A bound from hypervirial identities for a quadratic-plus-sextic potential on the line

(a) A particle on the line has H = −d²/dx² + V with V = x⁶/4 + 4x² (ħ²/2m = 1). E₀ is its lowest energy. Bound E₀ from below using only the relations between the moments of an eigenstate.
(b) As in (a), with V = 2x⁶ + 4x².
(c) As in (a), with V = 9x⁶ + 4x².

Bounds are rounded outwards (lower ones down, upper ones up). Gaps and percentages come from the rounded numbers as printed.

(a) The ground state has no node, so work among even states. By symmetry all formulas are written for x > 0.

In an eigenstate the commutator of H with xⁿ⁺¹ d/dx averages to zero. Eliminating ψ′² by the equation of motion leaves E⟨xⁿ⟩ = ⟨xⁿV + xⁿ⁺¹V′/(2n + 2)⟩ − (n(n − 1)/4)⟨xⁿ⁻²⟩. A combination of these reads E⟨w⟩ = ⟨wU⟩, and if its weight w(x) is positive then E ≥ inf U.

Here
  n = 0: E = ⟨x⁶ + 8x²⟩
  n = 2: E⟨x²⟩ = ⟨x⁸/2 + 16x⁴/3 − 1/2⟩
  n = 4: E⟨x⁴⟩ = ⟨2x¹⁰/5 + 24x⁶/5 − 3x²⟩
The weight w = x⁴ − x² + 1/2 = (x² − 1/2)² + 1/4 gives wU = 2x¹⁰/5 − x⁸/2 + 53x⁶/10 − 16x⁴/3 + x² + 1/2, and
  (2x⁴ − 2x² + 1)(U − 1) = 4x¹⁰/5 − x⁸ + 53x⁶/5 − 38x⁴/3 + 4x² = (4/5)x⁶(x² − 5/8)² + (361/36)x²(x² − 12/19)² + 187x⁶/720 ≥ 0
so E₀ ≥ 1.

Upper bound. The mean energy of any trial state is at least E₀. The state ψ = e^(−ax²/2) has ⟨xⁿ⁺²⟩/⟨xⁿ⟩ = (n + 1)/(2a), and kinetic energy a/2. So ⟨H⟩ = a/2 + 15/(32a³) + 2/a, which has a minimum near a = 2.15, and a = 2 gives E₀ ≤ 1 + 15/256 + 1 = 527/256 < 2.059.

So 1.000 ≤ E₀ ≤ 2.059, a gap of 52% of the zero-point energy. Numerically (uncertified) E₀ ≈ 2.0499. On the same scale the lower bound misses it by 51%, and the upper by 0.44%.

(b) Here
  n = 0: E = ⟨8x⁶ + 8x²⟩
  n = 2: E⟨x²⟩ = ⟨4x⁸ + 16x⁴/3 − 1/2⟩
  n = 4: E⟨x⁴⟩ = ⟨16x¹⁰/5 + 24x⁶/5 − 3x²⟩
The weight w = x⁴ − 5x²/4 + 1/2 = (x² − 5/8)² + 7/64 gives wU = 16x¹⁰/5 − 5x⁸ + 44x⁶/5 − 20x⁴/3 + x² + 5/8, and
  (4x⁴ − 5x² + 2)(U − 6/5) = 64x¹⁰/5 − 20x⁸ + 176x⁶/5 − 472x⁴/15 + 10x² + 1/10 = x²(x² − 5/8)²[(64/5)(x² − 5/32)² + 1991/80] + 383x⁴/240 + 5x²/32 + 1/10 ≥ 0
so E₀ ≥ 6/5 = 1.2.

Upper bound. The state ψ = e^(−ax²/2) has ⟨xⁿ⁺²⟩/⟨xⁿ⟩ = (n + 1)/(2a), and kinetic energy a/2. So ⟨H⟩ = a/2 + 15/(4a³) + 2/a, which has a minimum near a = 2.67, and a = 5/2 gives E₀ ≤ 5/4 + 6/25 + 4/5 = 229/100 = 2.29.

So 1.20 ≤ E₀ ≤ 2.29, a gap of 48% of the zero-point energy. Numerically (uncertified) E₀ ≈ 2.255. On the same scale the lower bound misses it by 47%, and the upper by 1.6%.

(c) Here
  n = 0: E = ⟨36x⁶ + 8x²⟩
  n = 2: E⟨x²⟩ = ⟨18x⁸ + 16x⁴/3 − 1/2⟩
  n = 4: E⟨x⁴⟩ = ⟨72x¹⁰/5 + 24x⁶/5 − 3x²⟩
The weight w = x⁴ − 28x²/25 + 8/25 = (x² − 14/25)² + 4/625 gives wU = 72x¹⁰/5 − 504x⁸/25 + 408x⁶/25 − 448x⁴/75 − 11x²/25 + 14/25, and
  (25x⁴ − 28x² + 8)(U − 7/4) = 360x¹⁰ − 504x⁸ + 408x⁶ − 2317x⁴/12 + 38x² = x²(x² − 1/2)²[360(x² − 1/2)² + 587x²/3 + 62] + 61x⁸/3 + 5x⁶/3 ≥ 0
so E₀ ≥ 7/4 = 1.75.

Upper bound. The state ψ = e^(−ax²/2) has ⟨xⁿ⁺²⟩/⟨xⁿ⟩ = (n + 1)/(2a), and kinetic energy a/2. So ⟨H⟩ = a/2 + 135/(8a³) + 2/a, which has a minimum near a = 3.50, and a = 7/2 gives E₀ ≤ 7/4 + 135/343 + 4/7 = 3725/1372 < 2.716.

A more flexible state does better. Take ψ = (1 + 3x²/2)φ with φ = e^(−21x²/8), so that ψ′/φ = −63x³/8 − 9x/4. Averaging over the normalized φ², ⟨xⁿ⁺²⟩/⟨xⁿ⟩ = 2(n + 1)/21, so ⟨x²⟩ = 2/21, ⟨x⁴⟩ = 4/147, ⟨x⁶⟩ = 40/3087, ⟨x⁸⟩ = 80/9261 and ⟨x¹⁰⟩ = 160/21609. Then
  norm = ⟨9x⁴/4 + 3x² + 1⟩ = 3/49 + 2/7 + 1 = 66/49
  kinetic = ⟨3969x⁶/64 + 567x⁴/16 + 81x²/16⟩ = 45/56 + 27/28 + 27/56 = 9/4
  potential = ⟨81x¹⁰/4 + 27x⁸ + 18x⁶ + 12x⁴ + 4x²⟩ = 360/2401 + 80/343 + 80/343 + 16/49 + 8/21 = 9536/7203
and E₀ ≤ (9/4 + 9536/7203)/(66/49) = 9361/3528 < 2.654.

So 1.750 ≤ E₀ ≤ 2.654, a gap of 34% of the zero-point energy. Numerically (uncertified) E₀ ≈ 2.6427. On the same scale the lower bound misses it by 34%, and the upper bounds 2.716 and 2.654 by 2.8% and 0.43%.